A renormalized lower bound for the XYZ chain

Each site n ∈ ℤ has a spin ½, with Pauli matrices Xₙ, Yₙ, Zₙ, and

H = Σₙ [XₙXₙ₊₁ + 0.5 YₙYₙ₊₁ + 0.25 ZₙZₙ₊₁].

Bound the ground-state energy per site, e, by consistent marginals that a matrix-product tensor compresses.

Bounds are rounded outwards (lower ones down, upper ones up). Gaps come from the printed numbers.

Turning every second spin by π about y makes the summand −XₙXₙ₊₁ + 0.5 YₙYₙ₊₁ − 0.25 ZₙZₙ₊₁, and all below is in that frame. Take the matrix-product state with A(↑) = [[5, −2], [−2, 0]] and A(↓) = [[5, 2], [2, 0]]. On the entries 11, 12, 22 of a symmetric M, its transfer map M → ΣAMAᵀ is [[50, 0, 8], [0, 8, 0], [8, 0, 0]], with leading eigenvalue 25 + √689 ≈ 51.25. Contracting with the fixed point [[0.865, 0], [0, 0.135]] (shown rounded) on both sides gives ⟨XₙXₙ₊₁⟩ = 0.9072, ⟨YₙYₙ₊₁⟩ = −0.2973 and ⟨ZₙZₙ₊₁⟩ = 0.2973, so e ≤ −1.1301. Bond dimension χ = 32 gives e ≤ −1.13675. The best product state found has −1.00000, which puts the correlation energy at about 0.13675. Gaps to −1.13675, in brackets below, are fractions of that.

Minimizing the energy over density matrices of a window whose left and right marginals agree gives e ≥ −1.75001 on 2 sites (448%), −1.232 on 3 (70%), −1.232 on 4 (70%), −1.169 on 5 (24%), −1.169 on 6 (24%), −1.151 on 7 (10%) and −1.151 on 8 (10%), the last in 13 s.

Beyond six sites, keep only ω = (1⊗W⊗1)ρ(1⊗W⊗1)ᵀ, of side 4χ², where W sends the inner spins to the product of their matrices: ↑↑ → [[29, −10], [−10, 4]], ↑↓ → [[21, 10], [−10, −4]], ↓↑ → [[21, −10], [10, −4]], ↓↓ → [[29, 10], [10, 4]], and so on. If R and L multiply in one more spin's matrix on the right and on the left, the next length's ω′ ⪰ 0 has tr_right ω′ = (1⊗R)ω(1⊗R)ᵀ and tr_left ω′ = (L⊗1)ω(L⊗1)ᵀ. The state is also averaged over the rotation by π about z and the rotation by π about x, which the six-site ρ must respect. The true state meets all these conditions whatever the tensor, so each entry below is a lower bound on e. A column ends when it stalls, closes the gap or grows costly.

sites | side of ρ | the tensor above | a χ = 3 tensor with energy −1.13627 | a χ = 4 tensor with energy −1.13659
8 | 256 | −1.151 (10%), 0.2 s | −1.151 (10%), 0.5 s | −1.151 (10%), 2 s
12 | 4096 | −1.1462 (6.9%), 0.3 s | −1.1404 (2.7%), 2 s | −1.1402 (2.5%), 14 s
16 | 65536 | −1.1461 (6.8%), 0.5 s | −1.1385 (1.3%), 3 s | −1.1380 (0.91%), 25 s
24 | 2²⁴ | not run | −1.1380 (0.91%), 5 s | −1.13732 (0.42%), 57 s
32 | 2³² | not run | −1.1380 (0.91%), 8 s | not run

Compression leaves a gap of 0.00057 at best in this table, 25 times smaller than the 0.01425 of eight full sites. A random χ = 2 tensor gives −1.1442 (5.4%) on 12 sites, which beats the tensor above there. Altogether −1.13732 ≤ e ≤ −1.13675. The lower bound comes from the table's entry for 24 sites and χ = 4, and the upper from the state with χ = 32, by separate certificates that are not printed.

uncertified mean, in the turned frame | optimum on 24 sites, χ = 4 | a trial state of large χ
XₙXₙ₊₁ | 0.8683 | 0.8710
YₙYₙ₊₁ | −0.3646 | −0.3601
ZₙZₙ₊₁ | 0.3468 | 0.3428